Weighted clusters for the spin-1/2 Heisenberg model on a planar tiling (3³.4; 3.4.9.4; 3.9.4.9), J = (1, −0.5, −0.5, 0.5)

Spins 1/2 sit on an infinite planar tiling with the polygons (3³.4; 3.4.9.4; 3.9.4.9) around its vertices. Its 2D cell has nine sites (A1 to A3, B1 to B3, C1 to C3), and A2(0,−1) is A2 shifted by (0,−1) cells. Each cell's 18 bonds form four symmetry classes:
class 1, J₁ = 1: A1–B1, A1–B2, A2–B1, A2–B3, A3–B2, A3–B3 (making hexagons)
class 2, J₂ = −0.5: B1–C1, B1–C2, B2–C1, B2–C3, B3–C2, B3–C3 (making hexagons)
class 3, J₃ = −0.5: A1–A2(0,−1), A1–A3(1,−1), A2–A3(1,0) (making triangles)
class 4, J₄ = 0.5: C1–C2, C1–C3, C2–C3 (making triangles)
H = Σ J Sᵢ·Sⱼ counts each bond once, with ħ = 1. Bound the ground-state energy per site, e.

Bounds are rounded outwards (lower ones down, upper ones up). Unless stated otherwise, gaps and percentages come from the printed numbers.

Let c₁, c₂, c₃, c₄ be the means of ⟨S·S⟩ over each class. Then e = (2/3)c₁ − (1/3)c₂ − (1/6)c₃ + (1/6)c₄. Adding angular momenta shows −c₂ ≥ −1/4 on a bond, −c₃ ≥ −1/4 on a bond, 2c₁ ≥ −1 on a two-arm star (A1, B1, B2) and 3c₄ ≥ −3/4 on a triangle (C1, C2, C3). Multiplying by 1/3, 1/6, 1/3 and 1/18 and summing gives e ≥ −0.5000.

Any state bounds e from above. These repeat a unit along the given cell vectors, perhaps with commuting or disjoint gates on top, so that interval arithmetic can evaluate them on the infinite lattice.
optimized unit | repeated by | e ≤
27 unentangled spins | (2,−1) (1,−2) | −0.2598
nine spins with 18 commuting gates exp(−iθSᶻSᶻ), one a bond, in local axes | (1,0) (0,1) | −0.3581
three 9-site clusters | (2,−1) (1,−2) | −0.3745
one 9-site cluster joined by one 4-site gate | (1,0) (0,1) | −0.3754

For Anderson's cluster bound, spread one cell's total couplings, 6 for c₁, −3 for c₂, −1.5 for c₃ and 1.5 for c₄, over the matching terms in a cluster, to make an operator W. Averaged over its symmetry copies, ⟨W⟩ = 9e in the ground state, so e ≥ λ/9 for its lowest eigenvalue λ. The weights can be tuned, and other terms added with weights that cancel over equivalent places, since neither changes that average. These are five of 46 clusters tried with tuned weights, each the best trade-off of bound and simplicity in its size range, except V, picked as a weaker contrast:
I, a class-1 bond with four of its six neighbours and one further site: A1, B1, C1, B2, C2, C3, A3(1,−1)
II, a class-1 bond with five of its six neighbours and two further sites: A1, B1, C1, B2, C2, C3, A2, B3, A3(1,−1)
III, A1 with its four neighbours and six further sites: A1, B1, B2, C1, C2, C3, B3, A2(0,−1), A3(1,−1), A2, A3
IV, B1 with its four neighbours and eight further sites: B1, C1, C2, C3, B2, B3, A3, A1, A2, A3(1,0), A3(1,−1), A1(0,1), A2(0,−1)
V, a pentagon with four of its six neighbours and four further sites: A1, B1, C2, C3, B2, A2(0,−1), A3(1,−1), A2, A3, A2(−1,0), A3(1,0), A1(0,1), A1(−1,1)

The table has certified lower bounds on e, with the number of free weights in brackets. The gap is from a row's best bound to the best trial state's energy, relative to that energy's magnitude, 0.3754.
cluster | sites | bonds by class | equal weights | tuned weights | added pair terms | added four-site terms | gap | seconds
I | 7 | 2+4+1+3 | −0.4452 | −0.4344 (6) | −0.4344 (8) | −0.4344 (29) | 16% | 0.1
II | 9 | 4+6+1+3 | −0.4210 | −0.4079 (10) | −0.4042 (19) | −0.4037 (161) | 7.5% | 0.6
III | 11 | 6+6+3+3 | −0.4000 | −0.3929 (6) | −0.3927 (13) | −0.3925 (139) | 4.6% | 3
IV | 13 | 6+6+6+3 | −0.3959 | −0.3889 (7) | −0.3885 (22) | not run | 3.5% | 2
V | 13 | 4+2+9+1 | −0.4938 | −0.4706 (5) | −0.4627 (21) | not run | 23% | 3
On IV, tuned weights close 34% of the gap from −0.3959 and added pair terms 2.0%. The 11 sites of III beat the 13 of V by 0.0702.

Number the sites of IV from 1 to 13. Each row's terms share its weight evenly.
for | terms | equal weight | mean in a ground state of that W | tuned weight
c₁ | 1–8, 1–9 | 2 | −0.430 | 2.52
c₁ | 5–7, 6–7 | 2 | −0.457 | 1.4
c₁ | 5–8, 6–9 | 2 | −0.441 | 2.08
c₂ | 1–2, 1–3 | −1 | 0.167 | −1.22
c₂ | 2–5, 3–6 | −1 | 0.109 | −0.84
c₂ | 4–5, 4–6 | −1 | −0.023 | −0.94
c₃ | 8–11, 9–10 | −0.5 | 0.162 | −0.86
c₃ | 8–13, 9–12 | −0.5 | 0.162 | −0.86
c₃ | 10–12, 11–13 | −0.5 | 0.250 | 0.22
c₄ | 2–3 | 0.5 | 0.247 | 0.52
c₄ | 2–4, 3–4 | 1 | −0.490 | 0.98
Equal weights let c₄ be −0.490 on 2–4 but 0.247 on the equivalent 2–3. Tuning gives these two terms the weights 0.49 and 0.52, and both means become −0.244 in a mixture of the tuned W's lowest states. For total Sᶻ = 1/2, 3/2, 5/2, 7/2, 9/2, W's lowest levels are −3.5005, −3.5005, −3.3680, −2.8302, −2.2546, and no other sector goes below the least of them. With these rounded weights, interval Cholesky factorization proves W ≥ −3.5005, so e ≥ −0.3890. The table's −0.3889 comes from a separate certificate, with the weights tuned to seven decimals.

That optimum still tells apart operators that the lattice makes equivalent. Added terms equalize the sets (a), (b) and (c) in turn, each the best of up to four tried, using four of the 15 further free weights.
set | added terms | mean just before its turn | weight
(a) | S·S on 1–12, 1–13 | −0.176 | 0.136
(a) | S·S on 5–11, 6–10 | −0.190 | −0.136
(b) | S·S on 1–10, 1–11 | −0.175 | 0.138
(b) | S·S on 5–13, 6–12 | −0.190 | −0.138
(c) | S·S on 2–7, 3–7 | −0.078 | −0.115
(c) | S·S on 2–9, 3–8 | −0.076 | −0.073
(c) | S·S on 4–8, 4–9 | −0.067 | 0.188
The eleven earlier weights are now 3.089, 0.924, 1.987, −1.653, −0.696, −0.651, −0.856, −0.862, 0.218, 0.542, 0.958. With this rounding, W ≥ −3.4973, so e ≥ −0.3886, a gain of 0.0004. With unrounded weights, the three steps bring 28%, 34% and 38% of the gain. The table's −0.3885 comes from a separate certificate, with all 22 free weights tuned to seven decimals.

The best lower bound is the table's entry for IV with added pair terms, whose certificate isn't printed. So −0.3885 ≤ e ≤ −0.3754, which is 0.1156 to 0.1287 below the unentangled state's −0.2598. Diagonalizing 18 sites with periods (1,0) (1,−2) gives an uncertified −0.3890, which the lower bound rules out for the infinite lattice.
uncertified mean | optimum of cluster IV | best trial state | difference × coefficient in e
c₁ | −0.4370 | −0.4360 | 0.0007
c₂ | 0.0875 | 0.0848 | 0.0009
c₃ | 0.1633 | 0.0948 | 0.0114
c₄ | −0.2442 | −0.2445 | −0.0001
The last column adds up to 0.0129, which differs from cluster IV's gap of 0.0131 owing to rounding.

Retuning cluster IV, without added terms, at other values of J₃ gives these bounds, beside its uncertified means:
J₃ | e ≥ | c₁ | c₂ | c₃ | c₄
−1.1 | −0.4269 | −0.42 | 0.09 | 0.21 | −0.24
−0.9 | −0.4134 | −0.42 | 0.09 | 0.20 | −0.24
−0.7 | −0.4006 | −0.43 | 0.09 | 0.18 | −0.24
−0.3 | −0.3787 | −0.44 | 0.08 | 0.14 | −0.24
−0.1 | −0.3707 | −0.45 | 0.08 | 0.10 | −0.24
0.3 | −0.3757 | −0.45 | 0.08 | −0.11 | −0.24
Used as a trial state at another J₃, the original ground state has energy e + ((1/3)c₃)(J₃ + 0.5), which can't be below that row's bound. Since e ≤ −0.3754, J₃ = −0.1 gives c₃ ≥ (−0.3707 + 0.3754)/(2/15) ≥ 0.035.